Slowest relaxation of a stirred mixture of 4 species

N particles react by
2A ⇌ C + D, k = 3 forward, 1 back
A + B ⇌ A + C, k = 2 forward, 6 back
A + B ⇌ A + D, k = 3 forward, 3 back
A + C ⇌ 2B, k = 18 forward, 2 back
A + C ⇌ B + C, k = 3 forward, 1 back
A + C ⇌ 2C, k = 3 forward, 3 back
2C ⇌ 2D, k = 27 forward, 3 back
at rates k·nn′/N, or k·n(n − 1)/N for like reactants. Bound the master equation's least nonzero decay rate Δ, over all compositions, as N → ∞.

All bounds are rounded outwards (lower ones down, upper ones up). The percentage width comes from the printed bounds.

Write dp/dt = −Hp/N. Detailed balance holds at A:B:C:D = 1:3:1:3, so H is similar to a sum of positive terms hᵢⱼ, one for each pair of particles. Two particles: H = [[6,−1], [−6,1]] on AA,CD; H = [[5,−6,−3,0,0,0,0], [−2,30,0,−4,−1,−6,0], [−3,0,3,0,0,0,0], [0,−18,0,4,0,0,0], [0,−3,0,0,1,0,0], [0,−3,0,0,0,60,−6], [0,0,0,0,0,−54,6]] on AB,AC,AD,BB,BC,CC,DD; and H = 0 on any other pair. So a pair term has norm at most 65.928.

Upper bounds. The fractions obey a′ = −6a² − 24ac + 2b² + bc + 3c² + 2cd, b′ = −5ab + 45ac + 3ad − 4b² − bc, c′ = 3a² + 2ab − 21ac + 2b² − 57c² − cd + 6d², d′ = 3a² + 3ab − 3ad + 54c² − cd − 6d². Near an equilibrium, linear observables are eigenfunctions up to an error of order 1/√N, so each nonzero eigenvalue x of the linearized dynamics is at least Δ. Its matrix is minus the Jacobian. For example, by composition A:B:C:D,
1:3:1:3 has [[36,−13,9,−2], [−39,30,−42,−3], [9,−14,138,−35], [−6,−3,−105,40]]/8, x(16x³ − 488x² + 3369x − 5442) = 0, so Δ ≤ 2.360.

Lower bounds. H² sums products of pair terms that coincide (≥ 0), share one particle (T) or are disjoint (R ≥ 0). If T + tR ≥ κH for n particles and some fixed t, averaging over the n-subsets of N particles gives T + tR(n − 3)/(N − 3) ≥ κH(N − 2)/(n − 2). For large N the left side is at most H², so Δ ≥ κ/(n − 2).

Lower bounds on Δ as n grows. Knabe's version uses only the n-particle gap ε and the pair term's norm, and the other columns are κ/(n − 2):
n | largest matrix | gap ε of H ≥ | Knabe (ε − 65.928)/(n − 2) | t = 0 | t = 1 | t = 100 | seconds
3 | 20 | 0.6501 | none | fails (≈ −26) | fails (≈ −26) | fails (≈ −26) | 0.02
4 | 35 | 1.984 | none | fails (≈ −11) | fails (≈ −11) | 0.783 | 0.03
5 | 56 | 3.942 | none | fails (≈ −6.8) | fails (≈ −5.5) | 2.268 | 0.04
7 | 120 | 9.404 | none | fails (≈ −3.5) | fails (≈ −0.77) | 2.328 | 0.07
10 | 286 | 18.31 | none | fails (≈ −1.5) | 1.12 | 2.343 | 0.3

So 2.343 ≤ Δ ≤ 2.360, a width of 0.72% of the upper bound. A worst state (uncertified) at n = 10, t = 100 has mean composition 14:36:12:38%, against 12.5:37.5:12.5:37.5% for the best equilibrium above.